Magnetization curves of an Ising model on the honeycomb lattice, with J₁, J₂ and J₄

The infinite honeycomb lattice consists of the integer points (x, y) with x − y not divisible by 3, with metric R² = x² + xy + y². Each site has a spin σ = ±1, and H = Σ J σᵢσⱼ, counting each pair once, with couplings labelled by symmetry class.

class | R² | example | pairs per site
1 | 1 | (1,0) to (0,1) | 3/2
2 | 3 | (2,0) to (0,1) | 3
4 | 7 | (−2,0) to (0,1) | 3

Bound the least energy per site E₀ at each magnetization M from 0 to 1, for (J₁, J₂, J₄) = (10, 7, 1), (5, 1, 2), (−5, 2, 1), (10, 7, −4), (3, 1, −1), (20, 7, −19) and (5, 4, −2).

With spatial averages M = ⟨σ⟩ and C = ⟨σᵢσⱼ⟩, the energy per site is E = (3/2)J₁C₁ + 3J₂C₂ + 3J₄C₄. An inequality that holds in every state of a small cluster can be averaged over all the cluster's symmetry images. That makes it a linear constraint on these moments in any configuration, periodic or not. Below, a, b, c, … are the values on a cluster's sites, in order, and brackets give the classes of their pairs. Coexisting domains of two structures attain the chord between their points (M, E). Kanamori's method proves a chord to be E₀ by writing E minus the chord as a sum of nonnegative terms.

For (10, 7, 1), E = 15C₁ + 21C₂ + 3C₄. A search of periodic cells suggests these structures, with moments (M, C₁, C₂, C₄):
I: σ = −1 only where x + y ≡ 0 mod 2 (4-site cell); (0, −1/3, −1/3, −1/3); E = −13
II: σ = −1 only where x ≡ 0 mod 3 (6-site √3×√3 cell); (1/3, 1/9, −1/3, 1/9); E = −5
III: σ = −1 only at (0,1), (2,1), with periods (2,2), (−2,4) (8-site 2×2 cell); (1/2, 0, 0, 0); E = 0
IV: σ = +1 everywhere; (1, 1, 1, 1); E = 39

On the equilateral triangle a (2,0), b (0,1), c (1,2) [all pairs in class 2], ⟨(a+b+c)²⟩ = 3 + 6C₂ ≥ 1, as the sum is odd, so L₁ = 1 + 3C₂ ≥ 0.
On the 4-site cluster a (0,−1), b (1,0), c (2,0), d (−1,1) [bc in class 1; ab, ad, bd in 2; ac, cd in 4], ⟨(a+b+c+d−1)²⟩ = 5 − 8M + 2C₁ + 6C₂ + 4C₄ ≥ 1, so L₂ = 2 − 4M + C₁ + 3C₂ + 2C₄ ≥ 0.
On the centred triangle a (1,−1), b (1,0), c (2,0), d (0,1) [ab, bc, bd in 1; ac, ad, cd in 2], ⟨(a+b+c+d−1)²⟩ = 5 − 8M + 6C₁ + 6C₂ ≥ 1, so L₃ = 2 − 4M + 3C₁ + 3C₂ ≥ 0.
Chord I–II is exact, as E − (24M − 13) = L₁ + (3/2)L₂ + (9/2)L₃ ≥ 0.
On (2,0), (0,1) [in class 2], L₄ = ⟨(1−a)(1−b)⟩ = 1 − 2M + C₂ ≥ 0.
Chord II–III is exact, as E − (30M − 15) = (3/2)L₂ + (9/2)L₃ + 3L₄ ≥ 0.
On (−2,0), (0,1) [in class 4], L₅ = ⟨(1−a)(1−b)⟩ = 1 − 2M + C₄ ≥ 0.
On (1,0), (0,1) [in class 1], L₆ = ⟨(1−a)(1−b)⟩ = 1 − 2M + C₁ ≥ 0.
Chord III–IV is exact, as E − (78M − 39) = 21L₄ + 3L₅ + 15L₆ ≥ 0.

So in a field, with energy E − hM, M = 0 for 0 < h < 24, M = 1/3 for 24 < h < 30, M = 1/2 for 30 < h < 78 and M = 1 for h > 78. A linear program at fixed M also bounds E₀, starting from the range that the one-site moment leaves each term alone (Fréchet's inequalities). The table gives its bound at the M of I, II and III as larger clusters are admitted, and the worst gap there, relative to the 13 by which I beats a random arrangement with the same M, which has E = 0.

M | 0 | 1/3 | 1/2 | gap
each term alone (Fréchet) | −39 | −13 | 0 | 200%
plus L on ≤ 3 sites | −25 | −13 | 0 | 92%
plus L on ≤ 4 sites | −13 | −5 | 0 | 0

For (5, 1, 2), E = (15/2)C₁ + 3C₂ + 6C₄. The candidates are:
V: σ = −1 only where x − y ≡ 2 mod 3 (2-site cell); (0, −1, 1, −1); E = −21/2
III: M = 1/2, E = 0
IV: M = 1, E = 33/2

On the parallelogram a (1,0), b (2,0), c (−1,1), d (0,1) [ab, ad, cd in 1; ac, bd in 2; bc in 4], ⟨(a+b+c+d−1)²⟩ = 5 − 8M + 6C₁ + 4C₂ + 2C₄ ≥ 1, so L₇ = 2 − 4M + 3C₁ + 2C₂ + C₄ ≥ 0.
Chord V–III is exact, as E − (21M − 21/2) = (9/2)L₅ + 3L₆ + (3/2)L₇ ≥ 0.
Chord III–IV is exact, as E − (33M − 33/2) = 3L₄ + 6L₅ + (15/2)L₆ ≥ 0.
So M = 0 for 0 < h < 21, M = 1/2 for 21 < h < 33 and M = 1 for h > 33. At M = 0 the linear program's bound, with Fréchet's inequalities always kept, drops from −21/2 to −25/2 without L₇. No other single L matters there.

For (−5, 2, 1), E = −(15/2)C₁ + 6C₂ + 3C₄. The candidates are:
VI: σ = −1 only where y ≡ 0, 1 mod 4 (8-site cell); (0, 1/3, −1/3, −1/3); E = −11/2
VII: σ = −1 only where 4x − y ≡ 1, 2, 5, 7, 10, 11 mod 21 (14-site √7×√7 cell); (1/7, 3/7, −1/7, −3/7); E = −75/14
VIII: σ = −1 only at (0,−1), (1,−1), (−1,0), (1,0), (−1,1), (0,1), with periods (3,3), (−3,6) (18-site 3×3 cell); (1/3, 5/9, 1/9, −1/3); E = −9/2
IV: M = 1, E = 3/2

On (1,0), (2,0), (0,1) [ab, ac in 1; bc in 2], (b+c−a)² ≥ 1 gives L₈ = 1 − 2C₁ + C₂ ≥ 0.
On (1,0), (3,1), (0,2) [ac in 2; ab, bc in 4], (a+b+c)² ≥ 1 gives L₉ = 1 + C₂ + 2C₄ ≥ 0.
On the sites of L₃, ⟨(a−b+c+d−1)²⟩ = 5 − 4M − 6C₁ + 6C₂ ≥ 1, so L₁₀ = 2 − 2M − 3C₁ + 3C₂ ≥ 0.
Chord VI–VII is exact, as E − (M − 11/2) = 3L₈ + (3/2)L₉ + (1/2)L₁₀ ≥ 0.
On the parallelogram a (1,−1), b (−1,0), c (2,1), d (0,2) [ab, cd in 2; ac, ad, bd in 4; bc in a further class 7, with R² = 13], ⟨(a+b+c+d−1)²⟩ = 5 − 8M + 4C₂ + 6C₄ + 2C₇ ≥ 1, so 2 − 4M + 2C₂ + 3C₄ + C₇ ≥ 0. On a (3,−2), b (0,−1), c (−1,0), d (2,1), e (1,2) [bc, de in 1; ab, ad in 4; ac, ae, bd, ce in a further class 6, with R² = 12; be, cd in 7], ⟨(a+b−c+d−e)²⟩ = 5 − 4C₁ + 4C₄ − 4C₇ ≥ 1, so 1 − C₁ + C₄ − C₇ ≥ 0. Adding these two cancels C₇ and leaves L₁₁ = 3 − 4M − C₁ + 2C₂ + 4C₄ ≥ 0.
Chord VII–VIII is exact, as E − ((9/2)M − 6) = (9/4)L₈ + (3/4)L₁₀ + (3/4)L₁₁ ≥ 0.
Chord VIII–IV is exact, as E − (9M − 15/2) = 3L₅ + (3/2)L₈ + (3/2)L₁₀ ≥ 0.
So M = 0 for 0 < h < 1, M = 1/7 for 1 < h < 9/2, M = 1/3 for 9/2 < h < 9 and M = 1 for h > 9. At M = 0 the linear program's bound drops from −11/2 to −15/2 without L₈ and −6 without L₉. No other single L matters there.

For (10, 7, −4), E = 15C₁ + 21C₂ − 12C₄. The candidates are:
IX: σ = −1 only where 4x − y ≡ 1, 2, 4, 11 mod 12 (8-site cell); (0, −1/3, −1/3, 1/3); E = −16
X: σ = −1 only where x − y ≡ 1, 5 mod 9 (6-site cell); (1/3, −1/3, 1/9, 5/9); E = −28/3
XI: σ = −1 only where 4x − y ≡ 1, 11 mod 12 (8-site cell); (1/2, 0, 0, 1/3); E = −4
XII: σ = −1 only where 4x − y ≡ 1, 8 mod 18 (12-site cell); (2/3, 1/3, 1/3, 2/3); E = 4
IV: M = 1, E = 24

On the sites of L₉, (a−b+c)² ≥ 1 gives L₁₂ = 1 + C₂ − 2C₄ ≥ 0.
Chord IX–X is exact, as E − (20M − 16) = 5L₃ + 6L₁₂ ≥ 0.
On a (0,−1), b (1,−1), c (−1,0), d (1,0), e (2,0), f (−1,1), g (0,1), k (2,1), l (0,2), m (1,2), add these lines, whose means follow the arrows:
  −3(b + e + f + l) − 6(a + c + d + g + k + m) → −48M
  4(ac + km) + 2dg + ab + bd + cf + de + ek + fg + gl + lm → 18C₁
  4(af + bc + em + kl) + 3(be + fl) + ad + bg + cg + df + dk + dl + eg + gm → 30C₂
  −3(ae + bk + cl + fm) − 6(bl + ef) → −24C₄
  ag + cd + dm + gk − 2(bf + el) → 0, in a further class 3, with R² = 4
Over 2¹⁰ states the least sum is −32, so L₁₃ = 16 − 24M + 9C₁ + 15C₂ − 12C₄ ≥ 0.
Chord X–XI is exact, as E − (32M − 20) = 2L₃ + L₁₃ ≥ 0.
Chord XI–XII is exact, as E − (48M − 28) = 6L₄ + 6L₆ + L₁₃ ≥ 0.
Chord XII–IV is exact, as E − (60M − 36) = 15L₄ + 15L₆ + 6L₁₂ ≥ 0.
So M = 0 for 0 < h < 20, M = 1/3 for 20 < h < 32, M = 1/2 for 32 < h < 48, M = 2/3 for 48 < h < 60 and M = 1 for h > 60. At M = 0 the linear program's bound drops from −16 to −58/3 without L₃ and −20 without L₁₂. No other single L matters there.

For (3, 1, −1), E = (9/2)C₁ + 3C₂ − 3C₄. The candidates are:
XIII: σ = −1 only where 4x − y ≡ 1, 2, 8, 10, 13, 16, 20 mod 21 (14-site √7×√7 cell); (0, −3/7, −1/7, 3/7); E = −51/14
X: M = 1/3, E = −17/6
XII: M = 2/3, E = 1/2
IV: M = 1, E = 9/2

On a (0,−1), b (1,−1), c (−1,0), d (1,0), e (2,0), f (−1,1), g (0,1), k (0,2), add:
  −4(a + b + c + d + f + g) → −24M
  7(bd + fg) + 4(ab + ac + cf + dg) + 3(de + gk) → 36C₁
  6(be + fk) + 4(ad + af + bc + cg) + bg + df − 3(dk + eg) → 24C₂
  −6(bk + ef) → −12C₄
  4(ag + cd) − 2bf − 6ek → 0, in class 3
Over 2⁸ states the least sum is −24, so L₁₄ = 2 − 2M + 3C₁ + 2C₂ − C₄ ≥ 0.
On the sites of L₁₄, add:
  −2(a + b + c + d + f + g) → −12M
  8ac + 6(ab + cf) + 5(bd + de + fg + gk) + 2dg → 42C₁
  8(af + bc) + 2(be + fk) − (bg + df) − 3(dk + eg) → 12C₂
  −6(ae + bk + ck + ef) → −24C₄
  2(ag + bf + cd) − 6ek → 0, in class 3
Over 2⁸ states the least sum is −30, so L₁₅ = 5 − 2M + 7C₁ + 2C₂ − 4C₄ ≥ 0.
Chord XIII–X is exact, as E − ((17/7)M − 51/14) = (4/7)L₁₂ + L₁₄ + (3/14)L₁₅ ≥ 0.
Chord X–XII is exact, as E − (10M − 37/6) = 3L₆ + (1/2)L₁₂ + (1/6)L₁₃ ≥ 0.
Chord XII–IV is exact, as E − (12M − 15/2) = (3/2)L₄ + (9/2)L₆ + (3/2)L₁₂ ≥ 0.
So M = 0 for 0 < h < 17/7, M = 1/3 for 17/7 < h < 10, M = 2/3 for 10 < h < 12 and M = 1 for h > 12. At M = 0 the linear program's bound drops from −51/14 to −33/8 without L₁₂, −53/14 without L₁₄ and −9/2 without L₁₅. No other single L matters there.

For (20, 7, −19), E = 30C₁ + 21C₂ − 57C₄. The candidates are:
XIII: M = 0, E = −282/7
X: M = 1/3, E = −118/3
IV: M = 1, E = −6

On a (1,0), b (2,0), c (0,1), d (2,1), e (3,1), f (0,2), g (−1,3), k (1,3), l (2,3), m (0,4), add:
  ab + ac + bd + cf + de + fg + kl + km → 8C₁
  bc + el + gm + lm − (df + dk + fk) → C₂
  −(ae + ag + bk + ck + dg + dm + ef + fl) → −8C₄
Over 2¹⁰ states the least sum is −7, so L₁₆ = 7 + 8C₁ + C₂ − 8C₄ ≥ 0.
Chord XIII–X is exact, as E − ((20/7)M − 282/7) = (209/14)L₁₂ + (10/7)L₁₄ + (45/14)L₁₆ ≥ 0.
On (0,−1), (1,0), (2,0) [bc in 1; ab in 2; ac in 4], (b+c−a)² ≥ 1 gives L₁₇ = 1 + C₁ − C₂ − C₄ ≥ 0.
Chord X–IV is exact, as E − (50M − 56) = 25L₆ + 26L₁₂ + 5L₁₇ ≥ 0.
So M = 0 for 0 < h < 20/7, M = 1/3 for 20/7 < h < 50 and M = 1 for h > 50. At M = 0 the linear program's bound drops from −282/7 to −59 without L₁₂ and −292/7 without L₁₆. No other single L matters there.

For (5, 4, −2), E = (15/2)C₁ + 12C₂ − 6C₄. The candidates are:
IX: M = 0, E = −17/2
XIV: σ = −1 only where 4x − y ≡ 1, 4, 8, 11 mod 18 (12-site cell); (1/3, −1/9, −1/9, 4/9); E = −29/6
XI: M = 1/2, E = −2
XII: M = 2/3, E = 5/2
IV: M = 1, E = 27/2

On a (2,−2), b (3,−2), c (0,−1), d (1,−1), e (3,−1), f (−1,0), g (1,0), k (2,0), l (−1,1), m (0,1), o (2,1), p (0,2), r (1,2), add:
  −(a + c + d + e + k + l + m + o + p) − 3g → −12M
  dg + gk + gm → 3C₁
  ac + ae + ag + bd + bk + cg + cl + df + dk + dm + eg + eo + fm + gl + go + gp + km + kr + lp + mr + op → 21C₂
  −(af + am + bc + bo + ck + do + dp + em + er + fp + kl + lr) → −12C₄
Over 2¹³ states the least sum is −12, so L₁₈ = 4 − 4M + C₁ + 7C₂ − 4C₄ ≥ 0.
Chord IX–XIV is exact, as E − (11M − 17/2) = (19/8)L₃ + (9/4)L₁₂ + (3/8)L₁₈ ≥ 0.
On the sites of L₁₈, add:
  −2(b + f + r) − 3(d + k + m) − 4(a + c + e + l + o + p) − 7g → −46M
  ab + ad + be + cd + cf + dg + ek + fl + gk + gm + ko + lm + mp + or + pr → 15C₁
  3(ae + cl + op) + 2(ac + ag + cg + eg + eo + gl + go + gp + lp) + bd + bk + df + dk + dm + fm + km + kr + mr → 36C₂
  −(af + bc + bo + er + fp + lr) − 2(am + ck + do + dp + em + kl) → −18C₄
Over 2¹³ states the least sum is −29, so L₁₉ = 29 − 46M + 15C₁ + 36C₂ − 18C₄ ≥ 0.
Chord XIV–XI is exact, as E − (17M − 21/2) = (15/16)L₃ + (5/16)L₁₃ + (1/8)L₁₉ ≥ 0.
Chord XI–XII is exact, as E − (27M − 31/2) = (9/2)L₄ + 3L₆ + (1/2)L₁₃ ≥ 0.
Chord XII–IV is exact, as E − (33M − 39/2) = 9L₄ + (15/2)L₆ + 3L₁₂ ≥ 0.
So M = 0 for 0 < h < 11, M = 1/3 for 11 < h < 17, M = 1/2 for 17 < h < 27, M = 2/3 for 27 < h < 33 and M = 1 for h > 33.

The searches whose results were kept took 2 s.